The magnetization curve of the spin-1 XX J₁–J₂ chain with single-ion anisotropy

Each site n ∈ ℤ has a spin Sₙ of length 1 (ħ = 1), and

H = H₀ − h Sᶻ_total, with H₀ = Σₙ [−(SˣₙSˣₙ₊₁ + SʸₙSʸₙ₊₁) + 0.25 (SˣₙSˣₙ₊₂ + SʸₙSʸₙ₊₂) + 2 (Sᶻₙ)²].

Bound M, the ground state's Sᶻ per site, for h ≥ 0.

Bounds on energies, M and h are rounded outwards (lower ones down, upper ones up). Widths come from the printed bounds.

Let e(h) be the ground-state energy per site. At h = 0.9, the translates of

K = −0.25 (Sˣ₁Sˣ₂ + Sʸ₁Sʸ₂) − 0.5 (Sˣ₂Sˣ₃ + Sʸ₂Sʸ₃) − 0.25 (Sˣ₃Sˣ₄ + Sʸ₃Sʸ₄) + 0.125 (Sˣ₁Sˣ₃ + Sʸ₁Sʸ₃) + 0.125 (Sˣ₂Sˣ₄ + Sʸ₂Sʸ₄) + 0.1 (Sᶻ₁)² + 0.9 (Sᶻ₂)² + 0.9 (Sᶻ₃)² + 0.1 (Sᶻ₄)² − 0.1 Sᶻ₁ − 0.35 Sᶻ₂ − 0.35 Sᶻ₃ − 0.1 Sᶻ₄

add up to H. The lowest sectors of K begin at −0.165 for total Sᶻ = −1 (16 states), −0.3933 for 0 (19), −0.387 for 1 (16) and −0.360 for 2 (10). So e(0.9) ≥ −0.394.

Below, L ≤ e comes in the same way from clusters of up to five spins, with the best added operator that cancels between translates. These are separate certificates, which are not printed, and L(0.9) = −0.3682 improves on the bound from K. A matrix-product state with ⟨H₀⟩ ≤ ε and magnetization m (both rounded safely) gives e ≤ U = ε − hm, rounded up. Reversing all spins shows that M ≥ 0 for h > 0. A ground state at h is a trial state at h′, so (h′ − h)M ≤ U(h) − L(h′), and the best h′ on each side gives the last column. A cluster certificate proves M = 1 for h > 3.501.

h | ε | m | U | L | proved M
0 | −0.3648 | 0 | −0.3648 | −0.3682 | within ±0.0038
0.3 | −0.3648 | 0 | −0.3648 | −0.3682 | 0 to 0.0057
0.6 | −0.3648 | 0 | −0.3648 | −0.3682 | 0 to 0.012
0.9 | −0.3648 | 0 | −0.3648 | −0.3682 | 0 to 0.048
1.2 | −0.2141 | 0.131 | −0.3713 | −0.3791 | 0.01 to 0.25
1.5 | −0.034 | 0.2664 | −0.4336 | −0.445 | 0.18 to 0.37
1.8 | 0.1126 | 0.3555 | −0.5273 | −0.544 | 0.27 to 0.46
2.1 | 0.2626 | 0.4325 | −0.6456 | −0.664 | 0.33 to 0.53
2.4 | 0.4233 | 0.504 | −0.7863 | −0.802 | 0.40 to 0.61
2.7 | 0.6025 | 0.5742 | −0.9478 | −0.967 | 0.48 to 0.67
3 | 0.816 | 0.6491 | −1.1313 | −1.147 | 0.54 to 0.72
3.3 | 1.1169 | 0.7443 | −1.3392 | −1.3461 | 0.64 to 0.87
3.6 | 2 | 1 | −1.6 | −1.6 | 1

The trial energy −0.3648 exceeds L(0.9) by at most 0.0034, so M ≤ 0.0034/(0.9 − h) below 0.9. For 0 < h ≤ 0.675, this keeps M within 0 to 0.016. The trial state at h = 0 has, averaged over n, ⟨SˣₙSˣₙ₊₁ + SʸₙSʸₙ₊₁⟩ = 0.642, ⟨SˣₙSˣₙ₊₂ + SʸₙSʸₙ₊₂⟩ = 0.163 and ⟨(Sᶻₙ)²⟩ = 0.118.

At h = 0.6, the rows 0 and 0.9 give (−0.3682 + 0.3648)/0.6 ≤ M ≤ (−0.3648 + 0.3682)/0.3. That interval depends on the cluster as follows. The row S₁…S₄ beats the −0.394 of K on the same cluster, because K has only simple weights and no other added operator.

cluster | L(0) | L(0.9) | M(0.6) | width, as a part of saturation | time
S₁S₂S₃ | −0.406 | −0.406 | 0 to 0.14 | 14% | 0.07 s
S₁…S₄ | −0.378 | −0.378 | 0 to 0.044 | 4.4% | 0.1 s
up to 5 spins | −0.3682 | −0.3682 | 0 to 0.012 | 1.2% | 0.4 s

The rounded table can't prove an exactly flat plateau, but it limits how wide one can be. A state of magnetization M has ⟨H₀⟩ ≥ L + hM for every row of the first table. To be a ground state it must lie at or below every trial energy, which is possible only between the fields listed here for chosen values of M.

M | ⟨H₀⟩ ≥ | lowest h | highest h
0 | −0.3682 | 0 | (−0.2141 + 0.3682)/0.131 ≤ 1.18
1/2 | 0.398 | (0.398 − 0.2626)/(0.5 − 0.4325) ≥ 2.00 | (0.6025 − 0.398)/(0.5742 − 0.5) ≤ 2.76